Barta bounds for the 2sσ level of ON¹⁴⁺ at R = 0.6

An electron in ℝ³ has H = −½Δ − 8/r_A − 7/r_B in atomic units, with A and B fixed 0.6 apart. With ξ = (r_A+r_B)/0.6 and η = (r_B−r_A)/0.6, 2sσ is f(ξ)g(η), where f has one node and g has no node. We enclose its energy E without any integral.

Bounds are rounded outwards (lower ones down, upper ones up). Gaps come from the printed bounds.

For E = −(50/9)p², 2r_Ar_B(H−E) acts on fg as the sum of
X = −(ξ²−1)∂² − 2ξ∂ + p²(ξ²−1) − 9ξ and Y = −(1−η²)∂² + 2η∂ + p²(1−η²) − 0.6η.
X's second eigenvalue α and Y's lowest β grow with p and cancel at 2sσ, so α + β ≥ 0 at some p proves E ≥ −(50/9)p². Barta's inequality, applied between the nodes, keeps them within the ranges of Xf/f and Yg/g for trial functions with the right numbers of nodes. These ratios have poles unless Xf and Yg vanish at the nodes.

From below, take p = 1.687, t = (ξ−1)/(ξ+1) in [0,1), and f = (ξ+1)^(1.67) e^(−1.687ξ)h(t). Then Xf/f has the term (3.374×2.67 − 9)ξ ≥ 0.00858, and the rest is −7.3046 − 2.7889t − [t(1−t)²h″ + (1 − 5.408t − 2.34t²)h′]/h. Put h = (t−0.174)exp(∫v dt) with v ≈ 0.0499, which makes Xf vanish at 0.174. That makes the rest
−1.6073 + 0.0003t + 0.0219t² − 0.0025t³,
which runs from −1.6073 at t = 0 to −1.5875 at 1. Adding the ξ term's 0.00858, α ≥ −1.599.
Put g = exp(∫v dη) with v = 0.44 + 0.93η − 0.26η². Then Yg/g = 2.8460 − 0.6η − 2.8460η² − (1−η²)(1.1236 + 0.2984η + 0.6361η² − 0.4836η³ + 0.0676η⁴) + 2η(0.44 + 0.93η − 0.26η²)
= 1.7224 − 0.0184η − 0.4985η² + 0.262η³ + 0.5685η⁴ − 0.4836η⁵ + 0.0676η⁶,
whose turning and end values are 2.1000 at η = −1, 1.6117 at −0.61, 1.7225 at −0.02, 1.6148 at 0.81 and 1.6200 at 1. So β ≥ 1.611, α + β ≥ 0.012, and E ≥ −(50/9)(1.687)² ≥ −15.82. Here and below, coefficients are shown rounded, but each step and value uses the exact ones.

From above, take p = 1.677, and f = (ξ+1)^(1.683) e^(−1.677ξ)h(t). Then Xf/f has the term (3.354×2.683 − 9)ξ ≤ −0.001218, and the rest is −7.3278 − 2.8325t − [t(1−t)²h″ + (1 − 5.342t − 2.366t²)h′]/h. Put h = (t−0.1758)exp(∫v dt) with v = ℓ + (t−0.1758)(−0.002), where ℓ ≈ 0.0513 has the least degree that makes Xf vanish at 0.1758. That makes the rest
−1.6911 + 0.0017t + 0.0025t² − 0.0018t³ + 0.0002t⁴ − (4×10⁻⁶)t⁵,
which runs from −1.6911 at t = 0 to −1.6886 at 1. Adding the ξ term's −0.001218, α ≤ −1.689.
Put g = exp(∫v dη) with v = 0.557 + 0.835η − 0.258η². Then Yg/g = 2.8123 − 0.6η − 2.8123η² − (1−η²)(1.1452 + 0.4142η + 0.4098η² − 0.4309η³ + 0.0666η⁴) + 2η(0.557 + 0.835η − 0.258η²)
= 1.6671 + 0.0998η − 0.4069η² + 0.3291η³ + 0.3432η⁴ − 0.4309η⁵ + 0.0666η⁶,
whose turning and end values are 1.6720 at η = −1, 1.4462 at −0.73, 1.6742 at 0.16, 1.6652 at 0.54, 1.6734 at 0.88 and 1.6680 at 1. So β ≤ 1.675, α + β ≤ −0.014, and E ≤ −(50/9)(1.677)² ≤ −15.624.

At p = 1.687, α's floor −1.599 becomes −3.49 with the node 0.174 at 0.164 and −2.17 with the node 0.174 at 0.184. At p = 1.687, β's floor 1.611 becomes 0.74 without the coefficient 0.44, −0.24 without the coefficient 0.93 and 1.42 without the coefficient −0.26. Without (ξ+1)^(1.67), Xf/f would fall like −5.626ξ and give no bound.

Tuning p, the nodes and the polynomials in the two exponents, of the listed degrees in t and η, gives these bounds on E. It starts from a fit to the finite-difference results below. The slack is how far the floors lie under α and β at the true p.
degrees | lower | upper | gap/(−E) | slack under α, β | time
1, 0 | −20.3 | −14.0 | 40% | 0.0008, 2 | 70 ms
1, 1 | −19.0 | −15.2 | 24% | 0.0008, 2 | 0.1 s
2, 2 | −15.98 | −15.45 | 3.4% | 3×10⁻⁵, 0.2 | 0.2 s
2, 3 | −15.78 | −15.65 | 0.83% | 3×10⁻⁵, 0.04 | 0.1 s
3, 4 | −15.741 | −15.665 | 0.48% | <10⁻⁶, 0.02 | 0.1 s
4, 6 | −15.7074 | −15.7002 | 0.046% | <10⁻⁶, 0.002 | 0.1 s
5, 8 | −15.70392 | −15.70338 | 0.0034% | <10⁻⁶, 0.0002 | 0.1 s

Finite differences, uncertified, give E ≈ −15.7037 and α = −β ≈ −1.649, with f vanishing at t ≈ 0.175. At degree 3, the best Yg/g touches its floor at −0.60 (weight 0.41) and 0.75 (weight 0.59), the weights being the Lagrange multipliers of the search for the highest floor. As a distribution these have ⟨η⟩ = 0.20 and ⟨η²⟩ = 0.48, against the true 0.34 and 0.45.